Ground state of a quantum graph with four independent loops and six Dirichlet ends

The wires are AB, AC, AF, BD, BE, BH, CF, CH, DJ, EG, FH, GI, IJ, JK, JL, DO, EO, GO, IO, KO, KO of length 1. On each, the Hamiltonian is −d²/dx². At an end marked O, ψ = 0. At the vertices A to L, ψ is continuous and its outgoing slopes add up to zero. Bound the lowest level λ₁.

Bounds are rounded outwards (lower ones down, upper ones up), and the tabulated energies are rounded up. Gaps come from the printed bounds.

The total length is 21, and cutting JL would isolate a part from O, so rearrangement onto an interval with one free end gives λ₁ ≥ π²/1764 ≥ 0.00559.

The torsion function w solves −w″ = 1. Its vertex values, named after the vertices, obey Σ(own − neighbour's)/ℓ = Σℓ/2, summed over a vertex's wires, of lengths ℓ:

6A − 2B − 2C − 2F = 3
−A + 4B − D − E − H = 2
−2A + 6C − 2F − 2H = 3
−2B + 6D − 2J = 3
−2B + 6E − 2G = 3
−2A − 2C + 6F − 2H = 3
−2E + 6G − 2I = 3
−2B − 2C − 2F + 6H = 3
−2G + 6I − 2J = 3
−D − I + 4J − K − L = 2
−2J + 6K = 3
−2J + 2L = 1

So (A, B, C, D, E, F, G, H, I, J, K, L) = (6810, 5022, 7257, 2742, 2534, 7257, 1686, 6810, 1630, 2310, 1068, 2608)/596.

wire | ℓ | w, with x from the first end | maximum | ∫w | ∫w²
AB | 1 | 3405/298 − 5x/2 − x²/2 | 11.43 at A | 10.0095 | 100.942
AC | 1 | 3405/298 + 5x/4 − x²/2 | 12.18 at C | 11.8845 | 141.290
AF | 1 | 3405/298 + 5x/4 − x²/2 | 12.18 at F | 11.8845 | 141.290
BD | 1 | 2511/298 − 991x/298 − x²/2 | 8.426 at B | 6.5968 | 44.738
BE | 1 | 2511/298 − 1095x/298 − x²/2 | 8.426 at B | 6.4223 | 42.699
BH | 1 | 2511/298 + 7x/2 − x²/2 | 11.43 at H | 10.0095 | 100.942
CF | 1 | 7257/596 + x/2 − x²/2 | 12.301 at x = 1/2 | 12.2595 | 150.297
CH | 1 | 7257/596 − x/4 − x²/2 | 12.18 at C | 11.8845 | 141.290
DJ | 1 | 1371/298 − 67x/298 − x²/2 | 4.601 at D | 4.3216 | 18.721
EG | 1 | 1267/298 − 275x/298 − x²/2 | 4.252 at E | 3.6236 | 13.301
FH | 1 | 7257/596 − x/4 − x²/2 | 12.18 at F | 11.8845 | 141.290
GI | 1 | 843/298 + 121x/298 − x²/2 | 2.911 at x = 121/298 | 2.8652 | 8.212
IJ | 1 | 815/298 + 489x/298 − x²/2 | 3.876 at J | 3.3887 | 11.593
JK | 1 | 1155/298 − 236x/149 − x²/2 | 3.876 at J | 2.9172 | 8.873
JL | 1 | 1155/298 + x − x²/2 | 4.376 at L | 4.2092 | 17.739
DO | 1 | 1371/298 − 611x/149 − x²/2 | 4.601 at D | 2.3837 | 7.447
EO | 1 | 1267/298 − 559x/149 − x²/2 | 4.252 at E | 2.2092 | 6.388
GO | 1 | 843/298 − 347x/149 − x²/2 | 2.829 at G | 1.4978 | 2.912
IO | 1 | 815/298 − 333x/149 − x²/2 | 2.735 at I | 1.4508 | 2.729
KO | 1 | 267/149 − 385x/298 − x²/2 | 1.792 at K | 0.9793 | 1.228
KO | 1 | 267/149 − 385x/298 − x²/2 | 1.792 at K | 0.9793 | 1.228

For a positive function, the least value of −w″/w is a lower bound (Barta), so λ₁ ≥ 1/max w ≥ 0.08129. As a trial state, w gives λ₁ ≤ ∫w/∫w² ≈ 123.66/1105.1, at most 0.1119.

Grounding one more vertex (ψ = 0 there) gives a lowest level of at most λ₂. The new torsion function peaks at 3.142 for A, 31/8 for B, 3.222 for C, 9.399 for D, 9.604 for E, 3.222 for F, 11.44 for G, 3.142 for H, 11.71 for I, 11.15 for J, 12.06 for K and 11.84 for L. With A grounded it has B = 1404/667, C = 2703/1334, D = 1389/667, E = 2381/1334, F = 2703/1334, G = 1167/667, H = 3405/1334, I = 1310/667, J = 3525/1334, K = 921/667, L = 2096/667 and peaks at L, so Barta gives λ₂ ≥ 0.318.

The energy of w is 123.66/1105.1 ≈ 0.1119, and its variance is 21/1105.1 − 0.1119² ≈ 0.00648. Temple's bound is 0.1119 − 0.00648/(0.318 − 0.1119), so λ₁ ≥ 0.0804, no better than Barta's 0.08129. Each further step solves −v″ = w and replaces w by v. The table gives its energy and variance, and Temple's bound both with λ₂ ≥ 0.318 and with λ₂ ≥ 0.545, which an exact count of levels proves.

step | upper | variance | lower, with 0.318 | with 0.545 | smaller gap/upper | time so far
1 | 0.1119 | 0.00648 | 0.0804 | 0.0969 | 13% | <1 ms
2 | 0.103063 | 0.000137 | 0.10242 | 0.10275 | 0.30% | 3 ms
3 | 0.1027731 | 4.7×10⁻⁶ | 0.102751 | 0.102762 | 0.011% | 7 ms
4 | 0.102762955 | 1.65×10⁻⁷ | 0.10276218 | 0.10276258 | 0.00036% | 10 ms